Anticommutation bounds for the Kitaev–Γ model on a 12-site fragment of the honeycomb lattice

With Pauli matrices X, Y, Z on 12 sites, H is the sum of
3XᵢXⱼ − YᵢZⱼ − ZᵢYⱼ on i–j = 3–6, 4–7, 8–9, 10–11
3YᵢYⱼ − XᵢZⱼ − ZᵢXⱼ on i–j = 1–2, 3–4, 5–6, 7–9, 8–11
3ZᵢZⱼ − XᵢYⱼ − YᵢXⱼ on i–j = 1–4, 6–8, 9–12
Bound its lowest eigenvalue E₀.

Bounds, including those on the stars' eigenvalues, are rounded outwards (lower ones down, upper ones up). Percentages come from the printed bounds.

The 36 terms alone give E₀ ≥ −12×3 − 24×1 = −60. If strings P anticommute in pairs, (Σ cP)² = Σ c². Split H into such groups, and add up their minima:
  3X₃X₆ + 3Y₅Y₆ + 3Z₆Z₈ ≥ −√27
  −Y₃Z₆ − Z₅X₆ − Y₆X₈ ≥ −√3
  −Z₃Y₆ − X₅Z₆ − X₆Y₈ ≥ −√3
  3X₄X₇ + 3Y₃Y₄ + 3Z₁Z₄ ≥ −√27
  −Y₄Z₇ − X₃Z₄ − Y₁X₄ ≥ −√3
  −Z₄Y₇ − Z₃X₄ ≥ −√2
  3X₈X₉ + 3Y₇Y₉ + 3Z₉Z₁₂ ≥ −√27
  −Y₈Z₉ − Z₇X₉ − Y₉X₁₂ ≥ −√3
  −Z₈Y₉ − X₇Z₉ − X₉Y₁₂ ≥ −√3
  3X₁₀X₁₁ + 3Y₈Y₁₁ ≥ −√18
  −Y₁₀Z₁₁ − Z₈X₁₁ ≥ −√2
  −Z₁₀Y₁₁ − X₈Z₁₁ ≥ −√2
  3Y₁Y₂ − X₁Y₄ ≥ −√10
  −X₁Z₂ ≥ −1
  −Z₁X₂ ≥ −1
So E₀ ≥ −3×√27 − 5×√3 − 3×√2 − √18 − √10 − 2×1 ≥ −37.897.

Halving some terms between two groups does better:
  3X₃X₆ + 3Y₅Y₆ + 3Z₆Z₈ ≥ −√27
  −Y₃Z₆ − Z₅X₆ − Y₆X₈ ≥ −√3
  −Z₃Y₆ − X₅Z₆ − X₆Y₈ ≥ −√3
  3X₄X₇ + 3Y₃Y₄ + 1.5Z₁Z₄ ≥ −4.5
  −Y₄Z₇ − X₃Z₄ − 0.5Y₁X₄ ≥ −1.5
  −Z₄Y₇ − Z₃X₄ − 0.5X₁Y₄ ≥ −1.5
  3X₈X₉ + 3Y₇Y₉ + 3Z₉Z₁₂ ≥ −√27
  −Y₈Z₉ − Z₇X₉ − Y₉X₁₂ ≥ −√3
  −Z₈Y₉ − X₇Z₉ − X₉Y₁₂ ≥ −√3
  3X₁₀X₁₁ + 3Y₈Y₁₁ ≥ −√18
  −Y₁₀Z₁₁ − Z₈X₁₁ ≥ −√2
  −Z₁₀Y₁₁ − X₈Z₁₁ ≥ −√2
  3Y₁Y₂ + 1.5Z₁Z₄ ≥ −√11.25
  −X₁Z₂ − 0.5Y₁X₄ ≥ −√1.25
  −Z₁X₂ − 0.5X₁Y₄ ≥ −√1.25
So E₀ ≥ −2×√27 − 4×√3 − 4.5 − 2×1.5 − √18 − 2×√2 − √11.25 − 2×√1.25 ≥ −37.482.

Or split H into stars, each with half of each of one site's bonds. Their lowest eigenvalues are at least −2.373 for {1,3,7,11}, −1.501 for {2,5,10,12} and −3.062 for {4,6,8,9}, so E₀ ≥ −27.744.

From above, take a stabilizer state with Y₈Z₉ = Z₁₀Y₁₁ = Z₅X₆ = X₇Z₉ = Y₁X₄ = X₆Y₈ = +1 and X₃X₆ = X₄X₇ = Y₁Y₂ = Y₈Y₁₁ = Z₉Z₁₂ = −1. The other 25 terms average 0, as each anticommutes with one of these (Y₃Z₆ with Z₅X₆, Z₃Y₆ with Z₅X₆, Y₄Z₇ with X₇Z₉, Z₄Y₇ with X₇Z₉, X₈X₉ with X₇Z₉, Z₈Y₉ with X₇Z₉, X₁₀X₁₁ with Y₈Y₁₁, Y₁₀Z₁₁ with Y₈Y₁₁, …). So E₀ ≤ −5×3 − 6×1 = −21.

A Lanczos vector on 4096 states certifies E₀ ≤ −24.43269. Relative to that upper bound, the groups are 53% off, the stars 14% and the stabilizer state 14%. A moment bound minimizes ⟨H⟩ requiring only ⟨O†O⟩ ≥ 0, for O in the span of 1 and:
  the 36 single Paulis (594 moments after symmetry, 0.1 s): E₀ ≥ −58.915, 141% off
  the 36 terms, knowing only which anticommute (Lovász): E₀ ≥ −37.417, 53% off
  the terms, with their true products (534 moments, 0.1 s): E₀ ≥ −26.205, 7.3% off
  + all strings on a site or bond (4644 moments, 19 s): E₀ ≥ −25.295, 3.5% off

Uncertified means of each type of term:
term | Lovász | last relaxation | a ground state
XX | −0.635 | −0.611 | −0.586
YZ | 0.635 | 0.032 | 0.004
ZY | 0.635 | 0.263 | 0.311
YY | −0.686 | −0.624 | −0.592
XZ | 0.686 | 0.062 | 0.060
ZX | 0.686 | 0.235 | 0.247
ZZ | −0.505 | −0.538 | −0.510
XY | 0.505 | 0.017 | 0.038
YX | 0.505 | 0.346 | 0.336